A moment bootstrap for the spinless t–V model on a chain with triangles, pentagons and four sites per cell at n = 1/2

Spinless fermions move on an infinite one-dimensional lattice with sites A, B, C and D in each cell. Each cell's bonds, with the far end's cell offset in brackets, are of four types:
  α: A–B
  β: A–D, B–D
  γ: A–B(1)
  δ: A–C(1), C–B(1)
Coordination numbers are 4 for A and B, and 2 for C and D.

  H = Σ_bonds [−t T_ij + V q_i q_j],

with T_ij = c†_i c_j + h.c. and q_i = n_i − ½. Here t = 1 and V = 3. There are n = 1/2 fermions per site, or 2 per cell, and e is the ground-state energy per site. Which families of operators raise the lower bound on e most?

Bounds on e are rounded outwards (lower ones down, upper ones up), and a tiny safety margin can shift even round values. Gaps and percentages come from the rounded bounds.

For any operators O_a, the matrix ⟨O_a† O_b⟩ is positive semidefinite. The expectation values (moments) of a ground state averaged over the symmetries of H obey this. So the least energy of all symmetric moments that do, and that have the given density, is a lower bound, which a sum of squares certifies. Sites are named by position, so B1 is site B of cell 1. The equations of motion
  [c(A0), H] = −[c(B0) + c(D0) + c(B1) + c(C1)] + 3 [q(B0) + q(D0) + q(B1) + q(C1)] c(A0),
  [c(C1), H] = −[c(A0) + c(B2)] + 3 [q(A0) + q(B2)] c(C1),
  [c(D0), H] = −[c(A0) + c(B0)] + 3 [q(A0) + q(B0)] c(D0)
suggest which O to try.

Positive density matrices on single bonds, kept throughout, give e ≥ −2.6251. At that optimum the amplitudes g = ⟨c†_i c_j⟩ around site A have Σg² = 4 × 0.500² ≈ 1.000, above Pauli's limit ⟨n⟩(1 − ⟨n⟩) = 0.500 × 0.500 ≈ 0.250. Operators are taken from windows: those of radius 0 to 3, counted in bonds, around the sites A0 B1 hold 2, 8, 12 and 18 sites. Taking as O every c_i and c†_i in the largest window gives −1.8606. With windows of radius 0, 1, 2 and 3 this bound is −2.6251, −1.8986, −1.8728 and −1.8606.

Upper bounds come from trial states. Uncorrelated sites, filled at random, have energy 0. A Hartree–Fock state in a doubled cell (densities that differ by up to 0.70 on equivalent sites) gives e ≤ −1.0933. Matrix-product states of bond dimension 16 and 40 give e ≤ −1.1202 and −1.1216. A gap is the distance from a lower bound to −1.1216, relative to the energy 1.1216 gained over the uncorrelated sites.

Each round now tries every remaining family and keeps the best. One-site operators fill the window of radius 3, and the others that of radius 2, which has 15 bonds. Here a pair i, j is a bond; a triple i, j, k is any three connected sites; l is two bonds from i. Adjoints are included. The 6-site ρ is the density matrix of the sites A0 A1 B1 C1 D1 B2. A ground state also has ⟨[H, O]⟩ = 0, which is tried for number-conserving O of low degree whose equation needs no new moments. Trials above a size limit were skipped. Each entry is the rise of the rounded lower bound, in percent of the distance 0.7390 from −1.8606 to the upper bound, and 0 stands for anything under 0.05.
family | new moments at first | round 1 | round 2 | round 3 | round 4 | round 5
{n_i, c†_i c_j} | 172 | 84.2 | 2.1 | 0 | 0 | 0.1
c_i c_j | 40 | 39.9 | 0 | 0 | 0 | 0
q_i c_j | 258 | 89.2 | kept | kept | kept | kept
q_i q_j | 38 | 50.7 | 1.4 | 0.3 | 0 | 0
c†_i c_j c_k | 1085 | 0 | not tried | not tried | not tried | not tried
q_i q_j c_k | 1274 | 86.6 | not tried | not tried | not tried | not tried
c_i c_j c_k | 210 | 50.7 | 1.7 | 0.7 | 0.1 | 0.1
c†_i c_l | 193 | 0 | 0 | 0 | 0 | 0
c_i c_l | 114 | 0 | 0 | 0 | 0 | 0
q_i c_l | 551 | 19.8 | 4.6 | kept | kept | kept
6-site ρ | 252 | 73.5 | 3.5 | 0.9 | kept | kept
⟨[H, O]⟩ = 0 | 0 | no equations | 0.1 | 0.1 | 0.2 | kept
Most of what {n_i, c†_i c_j} offered in round 1 is also supplied by q_i c_j. Most of what 6-site ρ offered in round 1 is also supplied by q_i c_j.

In the ladder each row adds to those above it. The last columns are some uncertified means at one optimum. Sums and limits use their unrounded values.
added | moments | largest matrix | seconds for this solve alone | lower bound | gap | T_ij on α | q_i q_j on α | T_ij on β | q_i q_j on β | T_ij on δ | Σg² | Pauli's limit
bonds only | 11 | 2 | <0.1 | −2.6251 | 134% | 1.000 | −0.250 | 1.000 | −0.250 | 1.000 | 1.000 | 0.250
c_i | 46 | 18 | <0.1 | −1.8606 | 66% | 0.251 | −0.250 | 0.552 | −0.250 | 0.595 | 0.220 | 0.250
q_i c_j | 304 | 48 | <0.1 | −1.2011 | 7.1% | 0.198 | −0.021 | 0.455 | −0.127 | 0.522 | 0.156 | 0.250
q_i c_l | 1081 | 96 | 0.8 | −1.1674 | 4.1% | 0.170 | 0.016 | 0.479 | −0.138 | 0.527 | 0.162 | 0.250
6-site ρ | 1236 | 96 | 2 | −1.1609 | 3.5% | 0.170 | 0.025 | 0.494 | −0.136 | 0.538 | 0.171 | 0.250
⟨[H, O]⟩ = 0 | 1236 | 96 | 2 | −1.1597 | 3.4% | 0.168 | 0.027 | 0.508 | −0.138 | 0.533 | 0.170 | 0.250
{n_i, c†_i c_j} | 1339 | 96 | 2 | −1.1587 | 3.3% | 0.173 | 0.025 | 0.509 | −0.136 | 0.536 | 0.171 | 0.250

From the bound −1.1587 after round 5, leaving out c_i costs 0.0455; q_i c_j costs 0.0349; q_i c_l costs 0.0128; 6-site ρ costs 0.0067; ⟨[H, O]⟩ = 0 costs 0.0019; {n_i, c†_i c_j} costs 0.0010.

The gap 0.0371 of the best bound splits among the terms of H by the difference of their uncertified means:
term | coefficient per site | mean in the bound | in the best trial state | part of the gap
T_ij on α bonds | −0.25 | 0.1735 | 0.1485 | 0.006
q_i q_j on α bonds | 0.75 | 0.0247 | 0.0238 | −0.001
T_ij on β bonds | −0.5 | 0.5095 | 0.5064 | 0.002
q_i q_j on β bonds | 1.5 | −0.1362 | −0.1289 | 0.011
T_ij on γ bonds | −0.25 | 0.3298 | 0.3597 | −0.007
q_i q_j on γ bonds | 0.75 | −0.1146 | −0.1100 | 0.003
T_ij on δ bonds | −0.5 | 0.5358 | 0.5187 | 0.009
q_i q_j on δ bonds | 1.5 | −0.1591 | −0.1495 | 0.014

Result: −1.1587 ≤ e ≤ −1.1216, a gap of 3.3%. The best mean-field energy found, −1.0933, is too high by 0.0283 to 0.0654.